Weighted clusters for the spin-1 Heisenberg model on a modulated checkerboard lattice, J = (0.3, 1, 0.2, −0.5)

Spins 1 sit on an infinite checkerboard lattice with a periodic pattern of couplings. Its 2D cell has four sites (A1, A2, B1, B2), and B1(1,0) is B1 shifted by (1,0) cells. Each cell's twelve bonds form four symmetry classes:
class 1, J₁ = 0.3: A1–B1, A1–B1(1,0), A2–B2, A2–B2(1,0) (making chains)
class 2, J₂ = 1: A1–A2, A1–A2(0,1) (making chains)
class 3, J₃ = 0.2: A1–B2, A1–B2(1,1), A2–B1, A2–B1(1,−1) (making chains)
class 4, J₄ = −0.5: B1–B2, B1–B2(0,1) (making chains)
H = Σ J Sᵢ·Sⱼ counts each bond once, with ħ = 1. Bound the ground-state energy per site, e.

Bounds are rounded outwards (lower ones down, upper ones up). Unless stated otherwise, gaps and percentages come from the printed numbers.

Let c₁, c₂, c₃, c₄ be the means of ⟨S·S⟩ over each class. Then e = 0.3 c₁ + 0.5 c₂ + 0.2 c₃ − 0.25 c₄. Adding angular momenta shows −c₄ ≥ −1 on a bond, 2c₂ ≥ −3 on a two-arm star (A1, A2, A2(0,1)), 2c₁ + 2c₂ ≥ −5 on a four-arm star (A1, A2, B1, A2(0,1), B1(1,0)) and c₁ + c₂ + c₃ ≥ −3 on a triangle (A1, A2, B2). Multiplying by 0.25, 0.1, 0.05 and 0.2 and summing gives e ≥ −1.4000.

Any state bounds e from above. These repeat a unit along the given cell vectors, perhaps with commuting or disjoint gates on top, so that interval arithmetic can evaluate them on the infinite lattice.
optimized unit | repeated by | e ≤
four unentangled spins | (1,0) (0,1) | −0.8166
four spins with 12 commuting gates exp(−iθSᶻSᶻ), one a bond, in local axes | (1,0) (0,1) | −0.9504
one 10-site and one 6-site cluster | (2,0) (1,−2) | −0.9549
one 10-site and one 2-site cluster joined by three 3-site and one 2-site gate | (1,0) (0,3) | −0.9812

For Anderson's cluster bound, spread one cell's total couplings, 1.2 for c₁, 2 for c₂, 0.8 for c₃ and −1 for c₄, over the matching terms in a cluster, to make an operator W. Averaged over its symmetry copies, ⟨W⟩ = 4e in the ground state, so e ≥ λ/4 for its lowest eigenvalue λ. The weights can be tuned, and other terms added with weights that cancel over equivalent places, since neither changes that average. These are five of 38 clusters tried with tuned weights, each the best trade-off of bound and simplicity in its size range, except IV, picked as a weaker contrast:
I, a class-1 bond with three of its eight neighbours: A1, B1, A2, A2(0,1), B2(0,1)
II, a triangle with three of its ten neighbours: A2, B1, B2, A1, A1(0,−1), B2(1,0)
III, a tetrahedron with four of its twelve neighbours: A1, A2, B1, B2, B1(1,0), B2(1,0), A1(0,−1), A2(0,1)
IV, a tetrahedron with four of its twelve neighbours: A1, A2, B1, B2, A1(−1,0), A2(−1,0), B1(0,−1), B2(0,1)
V, a tetrahedron with six of its twelve neighbours: A1, A2, B1, B2, B1(1,0), B2(1,0), A1(0,−1), A2(0,1), B1(1,−1), B2(1,1)

The table has certified lower bounds on e, with the number of free weights in brackets. The gap is from a row's best bound to the best trial state's energy, relative to that energy's magnitude, 0.9812.
cluster | sites | bonds by class | equal weights | tuned weights | added pair terms | added four-site terms | gap | seconds
I | 5 | 2+2+1+1 | −1.3195 | −1.1215 (2) | −1.1161 (6) | none free | 14% | 0.1
II | 6 | 3+2+3+1 | −1.1145 | −1.0829 (5) | −1.0691 (12) | −1.0687 (18) | 8.9% | 0.2
III | 8 | 4+3+4+2 | −1.0919 | −1.0507 (4) | −1.0447 (10) | −1.0435 (16) | 6.3% | 1
IV | 8 | 4+2+4+3 | −1.3126 | −1.2519 (4) | −1.2515 (10) | −1.2515 (16) | 28% | 0.9
V | 10 | 6+3+6+4 | −1.0757 | −1.0447 (7) | −1.0378 (20) | not run | 5.8% | 33
On V, tuned weights close 33% of the gap from −1.0757 and added pair terms 7.3%. The 6 sites of II beat the 8 of IV by 0.1828.

Number the sites of III from 1 to 8. Each row's terms share its weight evenly.
for | terms | equal weight | mean in a ground state of that W | tuned weight
c₁ | 1–3, 2–4 | 0.6 | −0.563 | 0.5
c₁ | 1–5, 2–6 | 0.6 | −0.496 | 0.7
c₂ | 1–2 | 2/3 | −0.634 | 1
c₂ | 1–8, 2–7 | 4/3 | −1.755 | 1
c₃ | 1–4, 2–3 | 0.4 | −0.420 | 0.5
c₃ | 5–8, 6–7 | 0.4 | 0.469 | 0.3
c₄ | 3–4 | −0.5 | 0.992 | 0
c₄ | 5–6 | −0.5 | 0.986 | −1
Equal weights let c₂ be −1.755 on 1–8 but −0.634 on the equivalent 1–2. Tuning gives these two terms the weights 0.50 and 1.0, and both means become −1.310 in a mixture of the tuned W's lowest states. For total Sᶻ = 1, 2, 3, 4, 5, W's lowest levels are −4.2047, −4.2047, −4.2047, −4.2016, −3.8805, and no other sector goes below the least of them. With these rounded weights, interval Cholesky factorization proves W ≥ −4.2048, so e ≥ −1.0512. The table's −1.0507 comes from a separate certificate, with the weights tuned to seven decimals.

That optimum still tells apart operators that the lattice makes equivalent. Added terms equalize the sets (a) and (b) in turn, each the best of up to four tried, using two of the six further free weights.
set | added terms | mean just before its turn | weight
(a) | (S·S)² on 1–4, 2–3 | 1.376 | 0.19
(a) | (S·S)² on 5–8, 6–7 | 1.200 | −0.19
(b) | (S·S)² on 1–6, 2–5 | 1.336 | 0.1
(b) | (S·S)² on 3–8, 4–7 | 1.266 | −0.1
The eight earlier weights are now 0.53, 0.67, 0.98, 1.02, 0.57, 0.23, 0, −1. With this rounding, W ≥ −4.1802, so e ≥ −1.0451, a gain of 0.0061. With unrounded weights, the two steps bring 84% and 16% of the gain. The table's −1.0447 comes from a separate certificate, with all ten free weights tuned to seven decimals.

The best lower bound is the table's entry for V with added pair terms, whose certificate isn't printed. So −1.0378 ≤ e ≤ −0.9812, which is 0.1646 to 0.2212 below the unentangled state's −0.8166.
uncertified mean | optimum of cluster V | best trial state | difference × coefficient in e
c₁ | −0.3056 | −0.2704 | 0.0106
c₂ | −1.3466 | −1.2604 | 0.0431
c₃ | −0.1374 | −0.1234 | 0.0028
c₄ | 0.9813 | 0.9809 | 0.0001
The last column adds up to 0.0566, which is cluster V's gap.

Retuning cluster III, without added terms, at other values of J₃ gives these bounds, beside its uncertified means:
J₃ | e ≥ | c₁ | c₂ | c₃ | c₄
−0.4 | −1.2320 | −0.79 | −1.35 | 0.70 | 0.15
−0.2 | −1.1125 | −0.55 | −1.41 | 0.49 | 0.58
0 | −1.0442 | −0.40 | −1.40 | 0.12 | 0.89
0.4 | −1.1433 | −0.26 | −1.05 | −0.79 | 0.92
0.6 | −1.3512 | −0.18 | −0.81 | −1.18 | 0.74
1 | −2.0024 | −0.09 | 0.09 | −2.00 | 0.09
Used as a trial state at another J₃, the original ground state has energy e + (c₃)(J₃ − 0.2), which can't be below that row's bound. Since e ≤ −0.9812, J₃ = 0.4 gives c₃ ≥ (−1.1433 + 0.9812)/0.2 ≥ −0.811 and J₃ = 0 gives c₃ ≤ (−1.0442 + 0.9812)/(−0.2) ≤ 0.315.